The magnetization curve of the spin-(3/2, ½) Heisenberg dimerized J₁–J₂ chain

Each cell n ∈ ℤ has spins aₙ and bₙ of lengths 3/2 and ½ (ħ = 1), and

H = H₀ − h Sᶻ_total, with H₀ = Σₙ [aₙ·bₙ − bₙ·aₙ₊₁ + 2 (aₙ·aₙ₊₁ + bₙ·bₙ₊₁)].

Bound M, the ground state's Sᶻ per cell, for h ≥ 0.

Bounds on energies, M and h are rounded outwards (lower ones down, upper ones up). Widths come from the printed bounds.

Let e(h) be the ground-state energy per cell. At h = 8, the translates of

K = −0.25 a₁·b₁ + 1.25 a₂·b₂ − 2 b₁·a₂ + b₂·a₃ + a₁·a₂ + a₂·a₃ + 2 b₁·b₂ − 1.5 aᶻ₁ − 4.5 aᶻ₂ − 2 aᶻ₃ − 3.75 bᶻ₁ − 4.25 bᶻ₂

add up to H. The lowest sectors of K begin at −12.754 for total Sᶻ = 3/2 (38 states), −13.043 for 5/2 (25), −13.0993 for 7/2 (13) and −12.521 for 9/2 (5). So e(8) ≥ −13.100.

Below, L ≤ e comes in the same way from clusters of up to eight spins, with optimized weights. These are separate certificates, which are not printed, and L(8) = −12.909 improves on the bound from K. A matrix-product state with ⟨H₀⟩ ≤ ε and magnetization m (both rounded safely) gives e ≤ U = ε − hm, rounded up. Reversing all spins shows that M ≥ 0 for h > 0. A ground state at h is a trial state at h′, so (h′ − h)M ≤ U(h) − L(h′), and the best h′ on each side gives the last column. A cluster certificate proves M = 2 for h > 12.359.

h | ε | m | U | L | proved M
0 | −7.77 | 0 | −7.77 | −8.111 | within ±0.28
1 | −7.7051 | 0.1177 | −7.8228 | −8.136 | 0 to 0.41
2 | −7.4713 | 0.2726 | −8.0165 | −8.317 | 0 to 0.56
3 | −7.0536 | 0.4395 | −8.3721 | −8.634 | 0.11 to 0.73
4 | −6.4477 | 0.6125 | −8.8977 | −9.134 | 0.29 to 0.90
5 | −5.659 | 0.7877 | −9.5975 | −9.83 | 0.48 to 1.05
6 | −4.711 | 0.9602 | −10.4722 | −10.682 | 0.66 to 1.22
7 | −3.6381 | 1.1253 | −11.5152 | −11.693 | 0.84 to 1.36
8 | −2.4648 | 1.2819 | −12.72 | −12.909 | 1.02 to 1.51
9 | −1.1935 | 1.4315 | −14.077 | −14.224 | 1.19 to 1.64
10 | 0.1925 | 1.5774 | −15.5815 | −15.722 | 1.35 to 1.76
11 | 1.7076 | 1.7217 | −17.2311 | −17.34 | 1.50 to 1.86
12 | 3.5084 | 1.878 | −19.0276 | −19.09 | 1.68 to 1.98
13 | 5 | 2 | −21 | −21 | 2

The trial magnetization rises at every step of this grid until it saturates.

At h = 6, the rows 4 and 8 give (−9.134 + 10.4722)/2 ≤ M ≤ (−10.4722 + 12.909)/2. That interval depends on the cluster (a run of sites in the order a₁, b₁, a₂, …) as follows. The row a₁…a₃ beats the −13.100 of K on the same cluster, because K has simple weights in place of the optimal ones.

best of up to three clusters of each length, by the sum of both L | L(4) | L(8) | M(6) | width, as a part of saturation | time
a₁…b₂ | −10.265 | −13.50001 | 0.10 to 1.52 | 71% | 0.08 s
a₁…a₃ | −9.462 | −13.087 | 0.50 to 1.31 | 41% | 0.3 s
b₁…a₄ | −9.341 | −13.059 | 0.56 to 1.30 | 37% | 0.7 s
a₁…a₄ | −9.162 | −12.916 | 0.65 to 1.23 | 29% | 3 s
first table (up to 8 spins) | −9.134 | −12.909 | 0.66 to 1.22 | 28% | 5 s

The rounded table can't prove an exactly flat plateau, but it limits how wide one can be. A state of magnetization M has ⟨H₀⟩ ≥ L + hM for every row of the first table. To be a ground state it must lie at or below every trial energy, which is possible only between the fields listed here for chosen values of M.

M | ⟨H₀⟩ ≥ | lowest h | highest h
0 | −8.111 | 0 | (−7.4713 + 8.111)/0.2726 ≤ 2.35
1 | −4.682 | (−4.682 + 5.659)/(1 − 0.7877) ≥ 4.60 | (−2.4648 + 4.682)/(1.2819 − 1) ≤ 7.87